Weighted clusters for the spin-1/2 Heisenberg model in a field on the J₁–J₂ diamond lattice, J = (1, 0.5), h = 1.5

Spins 1/2 sit on the infinite J₁–J₂ diamond lattice. Its 3D cell has two sites (A1, A2), and A2(1,0,0) is A2 shifted by (1,0,0) cells. Each cell's 16 bonds form two symmetry classes:
class 1, J₁ = 1: A1–A2, A1–A2(1,0,0), A1–A2(0,1,0), A1–A2(0,0,−1) (first neighbours, making a connected net)
class 2, J₂ = 0.5: A1–A1(1,0,0), A1–A1(0,1,0), A1–A1(0,0,1), A1–A1(1,−1,0), A1–A1(1,0,1), A1–A1(0,1,1), A2–A2(1,0,0), A2–A2(0,1,0), A2–A2(0,0,1), A2–A2(1,−1,0), A2–A2(1,0,1), A2–A2(0,1,1) (second neighbours, making separate nets)
H = Σ J Sᵢ·Sⱼ − h Σ Sᶻᵢ counts each bond once, with h = 1.5 and ħ = 1. Bound the ground-state energy per site, e.

Bounds are rounded outwards (lower ones down, upper ones up), and a tiny safety margin can shift even round values. Gaps and percentages come from the printed numbers.

Let c₁, c₂ be the means of ⟨S·S⟩ over each class and m that of ⟨Sᶻ⟩ over the sites. Then e = 2c₁ + 3c₂ − 1.5 m. Let each bond take the field 0.15 |J| from each end. One bond splits by its total Sᶻ, with levels −0.75, 0.25, 0.1, 0.4 in class 1; −0.375, 0.125, 0.05, 0.2 in class 2. Term by term, e ≥ −2 × 0.75 − 6 × 0.375 = −3.7500.

Any state bounds e from above. These repeat a unit along the given cell vectors, perhaps with commuting or disjoint gates on top, so that interval arithmetic can evaluate them on the infinite lattice.
optimized unit | repeated by | e ≤
six unentangled spins | (1,0,0) (1,−1,1) (0,1,2) | −0.4024
six spins with 48 commuting gates exp(−iθSᶻSᶻ), one a bond, in local axes | (1,0,0) (1,−1,1) (0,1,2) | −0.5170
one 14-site cluster | (2,−1,0) (1,0,2) (0,2,1) | −0.5067
one 14-site cluster joined by three 4-site and one 2-site gate | (2,−1,0) (1,0,2) (0,2,1) | −0.5245

For Anderson's cluster bound, spread one cell's total couplings, 4 for c₁, 6 for c₂ and −3 for m, over the matching terms in a cluster, to make an operator W. Averaged over its symmetry copies, ⟨W⟩ = 2e in the ground state, so e ≥ λ/2 for its lowest eigenvalue λ. The weights can be tuned, and other terms added with weights that cancel over equivalent places, since neither changes that average. These are six of 50 clusters tried with tuned weights, each the best trade-off of bound and simplicity in its size range, except V, picked as a weaker contrast:
I, A1 with four of its 16 neighbours: A1, A2, A2(1,0,0), A2(0,1,0), A2(0,0,−1)
II, a class-2 tetrahedron with three of its 37 neighbours: A1, A1(1,0,0), A1(1,−1,0), A1(1,0,1), A2(1,0,0), A2(0,1,0), A2(0,0,−1)
III, a triangle with six of its 30 neighbours: A1, A2, A1(0,0,1), A2(0,0,1), A2(0,0,−1), A2(1,0,0), A2(0,1,0), A2(1,0,1), A2(0,1,1)
IV, a triangle with eight of its 30 neighbours and one further site: A1, A2, A1(0,0,1), A2(1,0,0), A2(0,1,0), A2(1,0,1), A2(0,1,1), A2(1,1,1), A2(0,0,1), A2(0,0,−1), A1(−1,0,0), A1(0,−1,0)
V, a class-2 triangle with nine of its 31 neighbours: A1, A1(1,0,0), A1(0,0,−1), A2(1,0,0), A2(0,0,−1), A2(1,0,−1), A2(0,1,0), A2(1,1,0), A2(0,1,−1), A1(1,−1,0), A1(0,−1,−1), A1(1,−1,−1)
VI, a triangle with ten of its 30 neighbours and one further site: A1, A2, A1(0,0,1), A2(1,0,0), A2(0,1,0), A2(1,0,1), A2(0,1,1), A2(1,1,1), A2(0,0,1), A2(0,0,−1), A1(−1,0,0), A1(0,−1,0), A2(1,−1,0), A2(−1,1,0)

The table has certified lower bounds on e, with the number of free weights in brackets. The gap is from a row's best bound to the best trial state's energy, relative to that energy's magnitude, 0.5245.
cluster | sites | bonds by class | equal weights | tuned weights | added pair terms | added three-site terms | gap | seconds
I | 5 | 4+6 | −0.9001 | −0.9001 (1) | none free | none free | 72% | 0.1
II | 7 | 6+9 | −1.0715 | −0.8666 (12) | −0.8636 (30) | −0.8315 (88) | 59% | 0.8
III | 9 | 8+15 | −0.9863 | −0.8040 (10) | −0.8037 (24) | −0.7899 (68) | 51% | 3
IV | 12 | 10+24 | −1.0284 | −0.7537 (16) | −0.7449 (50) | −0.7307 (210)* | 39% | 54
V | 12 | 12+24 | −0.9486 | −0.8544 (4) | −0.8509 (12) | −0.8397 (47) | 60% | 8
VI | 14 | 12+30 | −0.9975 | −0.7312 (20) | −0.7236 (72) | not run | 38% | 39
A * marks a search that stopped early. On VI, tuned weights close 56% of the gap from −0.9975 and added pair terms 1.6%. The 9 sites of III beat the 12 of V by 0.0498.

Number the sites of III from 1 to 9. Each row's terms share its weight evenly.
for | terms | equal weight | mean in a ground state of that W | tuned weight
c₁ | 1–2, 2–3 | 1 | −0.027 | 1.635
c₁ | 1–5, 3–4 | 1 | −0.086 | 0.778
c₁ | 1–6, 1–7, 3–8, 3–9 | 2 | −0.252 | 1.587
c₂ | 1–3 | 0.4 | −0.477 | 0.153
c₂ | 2–4, 2–5 | 0.8 | −0.440 | 1.263
c₂ | 2–6, 2–7, 2–8, 2–9 | 1.6 | −0.017 | 2.612
c₂ | 4–8, 4–9, 5–6, 5–7 | 1.6 | −0.056 | 1.241
c₂ | 6–7, 8–9 | 0.8 | −0.087 | 0.635
c₂ | 6–8, 7–9 | 0.8 | −0.576 | 0.096
m | 1, 3 | −2/3 | 0.013 | −0.686
m | 2 | −1/3 | −0.167 | −1.049
m | 4, 5 | −2/3 | 0.293 | −0.393
m | 6, 7, 8, 9 | −4/3 | 0.014 | −0.872
Equal weights let c₂ be −0.576 on 6–8 but −0.017 on the equivalent 2–6. Tuning gives these two terms the weights 0.048 and 0.65, and both means become −0.111 in a mixture of the tuned W's lowest states. For total Sᶻ = −3/2, −1/2, 1/2, 3/2, 5/2, W's lowest levels are −1.4598, −1.6083, −1.6085, −1.6079, −1.4212, and no other sector goes below the least of them. With these rounded weights, interval Cholesky factorization proves W ≥ −1.6085, so e ≥ −0.8043. The table's −0.8040 comes from a separate certificate, with the weights tuned to seven decimals.

That optimum still tells apart operators that the lattice makes equivalent. Added terms equalize the set below, the best of up to four tried, using two of the 14 further free weights.
added terms | mean beforehand | weight
SˣSˣ + SʸSʸ on 1–2, 2–3 | −0.113 | −0.1097
SˣSˣ + SʸSʸ on 1–5, 3–4 | −0.110 | 0.024
SˣSˣ + SʸSʸ on 1–6, 1–7, 3–8, 3–9 | −0.103 | 0.0857
The 13 earlier weights are now 1.7301, 0.7593, 1.5106, 0.1786, 1.2644, 2.6048, 1.2356, 0.6256, 0.091, −0.7056, −1.0595, −0.3878, −0.8471. With this rounding, W ≥ −1.6075, so e ≥ −0.8038, a gain of 0.0005. The table's −0.8037 comes from a separate certificate, with all 24 free weights tuned to seven decimals.

The best lower bound is the table's entry for VI with added pair terms, whose certificate isn't printed. So −0.7236 ≤ e ≤ −0.5245, which is 0.1221 to 0.3212 below the unentangled state's −0.4024.
uncertified mean | optimum of cluster VI | best trial state | difference × coefficient in e
c₁ | −0.1300 | −0.1587 | −0.0574
c₂ | −0.1033 | −0.0201 | 0.2496
m | 0.1024 | 0.0979 | 0.0068
The last column adds up to 0.1990, which differs from cluster VI's gap of 0.1991 owing to rounding.

Retuning cluster IV, without added terms, at other values of h gives these bounds, beside its uncertified means:
h | e ≥ | c₁ | c₂ | m
0 | −0.6663 | −0.13 | −0.14 | 0.00
0.5 | −0.6790 | −0.13 | −0.13 | 0.04
1 | −0.7083 | −0.13 | −0.12 | 0.08
2 | −0.8095 | −0.11 | −0.11 | 0.13
2.5 | −0.8787 | −0.10 | −0.10 | 0.15
3.5 | −1.0488 | −0.06 | −0.07 | 0.20
Used as a trial state at another h, the original ground state has energy e + (−m)(h − 1.5), which can't be below that row's bound. Since e ≤ −0.5245, h = 3.5 gives m ≤ (−1.0488 + 0.5245)/(−2) ≤ 0.263 and h = 0 gives m ≥ (−0.6663 + 0.5245)/1.5 ≥ −0.095.